Building Bazley's bound for ¹Σg⁺, ³Σu⁺ and ¹Σu⁺ in He₂H₂⁴⁺ (line with spacings R, 2R/3 and R, R = 1.5 bohr)

Two electrons move in the continuum around fixed nuclei: H(1), He(1), He(2) and H(2) lie on a line in that order, with spacings R, 2R/3 and R, where R = 1.5. In atomic units Ĥ = h₁ + h₂ + 1/r₁₂, with h = −∇²/2 − 1/r_H(1) − 2/r_He(1) − 2/r_He(2) − 1/r_H(2). Energies omit the nuclear repulsion, 4/1 + 2·2/1.5 + 2·2/2.5 + 1/4 ≈ 8.517. The point group is D∞h, of whose rotations about the z axis only multiples of 45° are used to sort the states. In each of the sectors ¹Σg⁺ (totally symmetric), ³Σu⁺ (transforming like z) and ¹Σu⁺, the levels are E₀ ≤ E₁ ≤ …, with each multiplet counted once. Which configurations carry the lower bound on E₀?

Bounds are rounded outwards (lower ones down, upper ones up). Gaps and percentages come from the printed numbers.

The states of h below −0.821 are counted by the eigenvalues above 1 of its Birman–Schwinger kernel. Expanding that in 2024 Sturmians, with a bound on the rest, shows that eigenvalue number 31 is at most 0.985, so there are only 30: 6×σg + 4×σu + 4×πu + 2×πg + 2×δg + δu + φu. Gaussian orbitals |i⟩ approximate those, and 2×σu + 3×σg + 2×πu + πg + δg more, marked °, allow for correlation. Bounds on their residuals prove h ≥ Σ eᵢ|i⟩⟨i| − 0.821(1 − P), where P projects on all 43. These are the main ones used below, with their radius about the centre of charge, their mean inverse distance from each kind of centre (which shows where they sit) and their e:

orbital | √⟨r²⟩ | ⟨1/r_H(1)⟩ | ⟨1/r_He(1)⟩ | e
1σg | 0.782 | 0.52 | 1.71 | −5.448
1σu | 1.16 | 0.60 | 1.41 | −3.841
2σg | 2.03 | 0.78 | 0.66 | −2.637
2σu | 2.3 | 0.76 | 0.73 | −2.211
3σg | 2.1 | 0.47 | 0.61 | −1.981
4σg | 3.6 | 0.38 | 0.41 | −1.342
3σu | 3.1 | 0.46 | 0.39 | −1.309
4σu | 4.0 | 0.35 | 0.39 | −1.131
5σg | 3.9 | 0.30 | 0.37 | −1.102
6σg | 5.2 | 0.30 | 0.29 | −0.840
8σg° | 2.4 | 0.50 | 1.22 | −0.445
6σu° | 2.2 | 0.54 | 1.59 | −0.373
9σg° | 2.7 | 0.72 | 0.96 | −0.129

Without repulsion a configuration has its bare energy, the sum of its e. A state with an electron outside P is only known to lie above −5.448 − 0.821 = −6.269, a ceiling on every bound from these orbitals. Bazley's projection restores part of the repulsion: by Cauchy–Schwarz, 1/r₁₂ is at least the operator that is (Q r₁₂ Q)⁻¹ on a set Q of configurations and 0 elsewhere, so that replacement lowers every level. A bound is set either by an eigenvalue of the matrix inside Q or by something left outside. Q starts from the lowest configuration. Each later step adds the lowest one outside if that holds the bound down, and otherwise the one that gains most at that step. The first few give a certificate: with their bare energies D on a diagonal and a rounded matrix M ≥ Q r₁₂ Q, completing squares in D + M⁻¹ − x leaves as many negative ones as there are eigenvalues below x. That is done with the exact M⁻¹ and shown rounded, without terms under 0.0005, and rounding M and x can leave it a little below the table's row for the same configurations. The conclusions use each table's last row, and not these short certificates.

¹Σg⁺ has 9·10/2 (σg⊗σg) + 6·7/2 (σu⊗σu) + 6·7/2 (πu⊗πu) + 3·4/2 (πg⊗πg) + 3·4/2 (δg⊗δg) + 1·2/2 (δu⊗δu) + 1·2/2 (φu⊗φu) = 101 configurations. From above, 256 correlated Gaussians give −9.6798, which leaves 1.2162 to recover from bare (1σg)².

added to Q | its bare energy | bound set by | E₀ ≥ | recovered
(1σg)² | −5.448 − 5.448 = −10.896 | Q's matrix | −9.900 | 81.9%
(1σu)² | −3.841 − 3.841 = −7.682 | Q's matrix | −9.871 | 84.3%
1σg 2σg | −5.448 − 2.637 = −8.085 | Q's matrix | −9.851 | 85.9%
1σu 2σu | −3.841 − 2.211 = −6.052 | Q's matrix | −9.841 | 86.7%
1σg 3σg | −5.448 − 1.981 = −7.429 | Q's matrix | −9.834 | 87.3%
1σg 9σg° | −5.448 − 0.129 = −5.577 | Q's matrix | −9.826 | 88.0%
1σg 4σg | −5.448 − 1.342 = −6.790 | Q's matrix | −9.818 | 88.6%
all 101 |  | Q's matrix | −9.743 | 94.8%

For the first three, with x = −9.852:

rows of M | rows of M⁻¹, to four decimals | diagonal of D + M⁻¹ − x
1.004  −0.233  0.255 | 1.0587  0.1461  −0.1133 | 0.0147
−0.233  1.466  −0.287 | 0.1461  0.7219  0.0845 | 2.8919
0.255  −0.287  2.012 | −0.1133  0.0845  0.5234 | 2.2904

The quadratic form is about 2.892(v₂ + 0.051v₁ + 0.029v₃)² + 2.288(v₃ − 0.051v₁)² + 0.0013v₁². Outside Q nothing is below 1σg 3σg at −7.429, so E₀ ≥ −9.852, against the table's −9.851.

³Σu⁺ has 9·6 (σg⊗σu) + 6·3 (πu⊗πg) + 3·1 (δg⊗δu) = 75 configurations. From above, 256 correlated Gaussians give −8.5397, which leaves 0.7493 to recover from bare 1σg 1σu.

added to Q | its bare energy | bound set by | E₀ ≥ | recovered
1σg 1σu | −5.448 − 3.841 = −9.289 | Q's matrix | −8.624 | 88.7%
1σu 2σg | −3.841 − 2.637 = −6.478 | Q's matrix | −8.605 | 91.3%
1σg 2σu | −5.448 − 2.211 = −7.659 | Q's matrix | −8.594 | 92.8%
1σu 9σg° | −3.841 − 0.129 = −3.970 | Q's matrix | −8.590 | 93.3%
1σu 4σg | −3.841 − 1.342 = −5.183 | Q's matrix | −8.585 | 94.0%
1σu 6σg | −3.841 − 0.840 = −4.681 | Q's matrix | −8.580 | 94.6%
1σg 6σu° | −5.448 − 0.373 = −5.821 | Q's matrix | −8.578 | 94.9%
all 75 |  | Q's matrix | −8.555 | 98.0%

For the first three, with x = −8.595:

rows of M | rows of M⁻¹, to four decimals | diagonal of D + M⁻¹ − x
1.503  −0.344  0.313 | 0.7036  0.0900  −0.0847 | 0.0096
−0.344  2.372  −0.338 | 0.0900  0.4423  0.0542 | 2.5593
0.313  −0.338  2.241 | −0.0847  0.0542  0.4662 | 1.4022

The quadratic form is about 2.559(v₂ + 0.035v₁ + 0.021v₃)² + 1.401(v₃ − 0.062v₁)² + 0.0010v₁². Outside Q nothing is below 1σg 3σu at −6.757, so E₀ ≥ −8.595, against the table's −8.594.

¹Σu⁺ has 9·6 (σg⊗σu) + 6·3 (πu⊗πg) + 3·1 (δg⊗δu) = 75 configurations. From above, 256 correlated Gaussians give −8.1234, which leaves 1.1656 to recover from bare 1σg 1σu.

added to Q | its bare energy | bound set by | E₀ ≥ | recovered
1σg 1σu | −5.448 − 3.841 = −9.289 | Q's matrix | −8.324 | 82.8%
1σg 2σu | −5.448 − 2.211 = −7.659 | Q's matrix | −8.282 | 86.4%
1σg 6σu° | −5.448 − 0.373 = −5.821 | Q's matrix | −8.268 | 87.6%
1σg 4σu | −5.448 − 1.131 = −6.579 | Q's matrix | −8.254 | 88.8%
1σu 3σg | −3.841 − 1.981 = −5.822 | Q's matrix | −8.245 | 89.6%
1σu 8σg° | −3.841 − 0.445 = −4.286 | Q's matrix | −8.236 | 90.3%
1σu 5σg | −3.841 − 1.102 = −4.943 | Q's matrix | −8.229 | 90.9%
all 75 |  | Q's matrix | −8.188 | 94.5%

For the first three, with x = −8.27:

rows of M | rows of M⁻¹, to four decimals | diagonal of D + M⁻¹ − x
1.037  −0.406  −0.139 | 1.0646  0.2142  0.1220 | 0.0456
−0.406  2.210  −0.338 | 0.2142  0.5089  0.1117 | 1.1199
−0.139  −0.338  1.806 | 0.1220  0.1117  0.5840 | 3.0330

The quadratic form is about 3.033(v₃ + 0.040v₁ + 0.037v₂)² + 1.116(v₂ + 0.188v₁)² + 0.0012v₁². Outside Q nothing is below 1σg 3σu at −6.757, so E₀ ≥ −8.27, against the table's −8.268.

Taking out of the full Q every configuration with an orbital of one symmetry lowers the bounds by:

orbitals | ¹Σg⁺ | ³Σu⁺ | ¹Σu⁺
σg | 1.153 (to bare (1σg)²) | 0.734 (to bare 1σg 1σu) | 1.101 (to bare 1σg 1σu)
σu | 0.052 | 0.734 (to bare 1σg 1σu) | 1.101 (to bare 1σg 1σu)
πu | 0.030 | 0.006 | 0.024
πg | 0.003 | 0.006 | 0.024
δg | 0.001 | under 0.001 | under 0.001
δu | under 0.001 | under 0.001 | under 0.001
φu | under 0.001 | unused | unused

The full bounds took 22 s. In the vector that attains each (uncertified), the slack comes from the projected repulsion and from replacing h by e. Those two parts reach from the unrounded bound up to that vector's own true energy, and so need not add up to the gap to the Gaussians' upper bound. That gap is also given relative to the ionization energy (the ion's ground energy, from a separate trial function, less this level's upper bound: −5.445 + 9.679 = 4.234 for ¹Σg⁺, −5.445 + 8.539 = 3.094 for ³Σu⁺, −5.445 + 8.123 = 2.678 for ¹Σu⁺).

sector | leading weights | true − projected repulsion | ⟨h₁ + h₂⟩ − bare | gap
¹Σg⁺ | (1σg)² 0.982, 1σg 2σg 0.0072, (1σu)² 0.0056 | 1.1536 − 1.0899 = 0.0637 | 0.0082 | 0.0632 (1.5%)
³Σu⁺ | 1σg 1σu 0.989, 1σg 2σu 0.0069, 1σu 2σg 0.0025 | 0.7185 − 0.7090 = 0.0095 | 0.0065 | 0.0153 (0.49%)
¹Σu⁺ | 1σg 1σu 0.935, 1σg 2σu 0.056, 1σg 6σu° 0.0023 | 1.0468 − 0.9803 = 0.0665 | 0.0109 | 0.0646 (2.4%)